Forces and potentials from energy bounds for ¹A₁ and ³A₁ in Li₂H₂⁶⁺ (centred triangle, R = 1.25 bohr)

Two electrons move in the continuum around fixed nuclei: Li(2), H(1) and H(2) form an equilateral triangle, at a distance R from Li(1) at its centre, where R = 1.25. In atomic units Ĥ = h₁ + h₂ + 1/r₁₂, with h = −∇²/2 − 3/r_Li(1) − 3/r_Li(2) − 1/r_H(1) − 1/r_H(2). Energies omit the nuclear repulsion, 2·3/1.25 + 9/1.25 + 1/2.165 + 2·3/2.165 ≈ 15.233. The point group is C2v, with Li(1) at (0, 0, −0.31), Li(2) at (0, 0, 0.94), H(1) at (0, 1.08, −0.94) and H(2) at (0, −1.08, −0.94). In each of the sectors ¹A₁ (totally symmetric) and ³A₁, the levels are E₀ ≤ E₁ ≤ …, with each multiplet counted once. What does an enclosure of E₀ prove about the exact state?

Bounds are rounded outwards (lower ones and ρ down, upper ones up), and the factor 2λ + 2c − s is rounded up. Relative widths come from the printed numbers.

Certified lower bounds on the levels of h include −8.721 (1a₁), −7.495 (2a₁), −4.205 (3a₁) and −3.682 (4a₁). Their sums bound the levels of Ĥ, as the repulsion is positive. Bazley's projection, 1/r₁₂ ≥ (Q r₁₂ Q)⁻¹ with Q spanned by the pairs of 33 orbitals, restores part of it:

sector | some low configurations without repulsion | Bazley's E₀ ≥ | Bazley's E₁ ≥
¹A₁ | (1a₁)² −17.442, 1a₁ 2a₁ −16.216, (2a₁)² −14.990 | −16.172 | −14.783
³A₁ | 1a₁ 2a₁ −16.216, 1a₁ 3a₁ −12.926, 1a₁ 4a₁ −12.403 | −15.422 | −12.235

A normalized ψ of K correlated Gaussians has λ = ⟨Ĥ⟩ and r = (Ĥ − λ)ψ. Even with half its kinetic energy, h is certified to stay above −14.3. So with T the electrons' kinetic energy and any s > 0, Ĥ + c ≥ (T + s)/2 for c = 28.6 + s/2. Given ρ ≤ E₁ and μ ≥ ⟨r|(Ĥ + c)⁻¹|r⟩, the weighted Temple inequality bounds λ − E₀ by ε = μ(ρ + c)/(ρ − λ). Where Bazley's bound on E₀ is closer, ε is the distance to that. The part χ of ψ orthogonal to the exact state lies above ρ and has ⟨χ|Ĥ − E₀|χ⟩ ≤ ε, so ‖χ‖² ≤ b = ε/(ρ − λ) and ⟨χ|T|χ⟩ ≤ τ = 2ε + (2λ + 2c − s)b. By hydrogen's inequality ⟨χ|1/r|χ⟩ ≤ ‖χ‖‖∇χ‖, its 1/r₁₂ is at most √(bτ), and its Σ1/r over both electrons twice that. For an operator A ≥ 0, √⟨A⟩ obeys the triangle inequality, so the exact mean lies between the two values (√⟨ψ|A|ψ⟩ ± √⟨χ|A|χ⟩)², once the larger is divided by 1 − b. Each step is rounded outwards, with μ covering the rounding of λ, and each ± has one more unit in its last digit for the rounding of the root before it.

¹A₁ has ρ = −14.783, s = 5 and c = 31.1. Some smaller bases give:

K | λ | μ | ε | b | τ | √(T in ψ) ± √τ | exact T
32 | −16.087 | 0.00870 | 0.085 | 0.0652 | 1.81 | 2.78 ± 1.36 | [2, 19]
64 | −16.0910 | 0.000992 | 0.0124 | 0.00949 | 0.263 | 2.779 ± 0.514 | [5.1, 11.0]
128 | −16.09135 | 9.01×10⁻⁵ | 0.00113 | 0.000864 | 0.0239 | 2.779 ± 0.156 | [6.8, 8.7]

At K = 256 (96 s), λ = −16.091381 and μ = 9.33×10⁻⁶. Rounding up, ε = 0.000117, b = 0.000117/1.308381 = 8.95×10⁻⁵, τ = 2·0.000117 + 25.02·8.95×10⁻⁵ = 0.00248 and √(bτ) = 0.000472.

A | mean in ψ | its root ± √(bound in χ) | exact mean | relative width
T | 7.72470 | 2.7793 ± 0.0499 | [7.44, 8.01] | 7.4%
1/r₁₂ | 1.15678 | 1.0755 ± 0.0219 | [1.110, 1.205] | 8.2%
Σ1/r_Li(1) | 4.21888 | 2.0540 ± 0.0309 | [4.09, 4.35] | 6.2%
Σ1/r_Li(2) | 3.21373 | 1.7927 ± 0.0309 | [3.10, 3.33] | 7.2%
Σ1/r_H(1) | 1.33751 | 1.1565 ± 0.0309 | [1.26, 1.42] | 12%

³A₁ has ρ = −12.235, s = 5 and c = 31.1. Some smaller bases give:

K | λ | μ | ε | b | τ | √(T in ψ) ± √τ | exact T
32 | −15.3947 | 0.00355 | 0.0212 | 0.00671 | 0.220 | 3.112 ± 0.471 | [6.9, 13.0]
64 | −15.39614 | 0.000424 | 0.00254 | 0.000804 | 0.0264 | 3.112 ± 0.164 | [8.6, 10.8]
128 | −15.396292 | 4.06×10⁻⁵ | 0.000243 | 7.69×10⁻⁵ | 0.00252 | 3.1115 ± 0.0503 | [9.37, 10.00]

At K = 256 (100 s), λ = −15.3963054 and μ = 5.12×10⁻⁶. Rounding up, ε = 0.0000306, b = 0.0000306/3.1613054 = 9.68×10⁻⁶, τ = 2·0.0000306 + 26.41·9.68×10⁻⁶ = 0.000317 and √(bτ) = 5.54×10⁻⁵.

A | mean in ψ | its root ± √(bound in χ) | exact mean | relative width
T | 9.68165 | 3.1115 ± 0.0180 | [9.56, 9.80] | 2.5%
1/r₁₂ | 0.791553 | 0.88969 ± 0.00746 | [0.778, 0.805] | 3.4%
Σ1/r_Li(1) | 3.90564 | 1.9763 ± 0.0107 | [3.863, 3.949] | 2.2%
Σ1/r_Li(2) | 3.86507 | 1.9660 ± 0.0107 | [3.823, 3.908] | 2.2%
Σ1/r_H(1) | 1.27869 | 1.1308 ± 0.0107 | [1.254, 1.304] | 3.9%

The total energy E is E₀ ∈ [λ − ε, λ] plus the centres' own [15.2331, 15.2332]. The virial theorem gives the force on a uniform stretch, −R dE/dR = E + ⟨T⟩:

state | E | E + ⟨T⟩ | dE/dR | the frame tends to
¹A₁ | [−0.8584, −0.8581] | [6.5816, 7.1519] | [−5.73, −5.26] | expand
³A₁ | [−0.1633, −0.1631] | [9.3967, 9.6369] | [−7.71, −7.51] | expand

The exact means are ordered (with overlapping ones in braces) as follows.
T: ¹A₁ < ³A₁
1/r₁₂: ³A₁ < ¹A₁
Σ1/r_Li(1): ³A₁ < ¹A₁
Σ1/r_Li(2): ¹A₁ < ³A₁
Σ1/r_H(1): {³A₁, ¹A₁}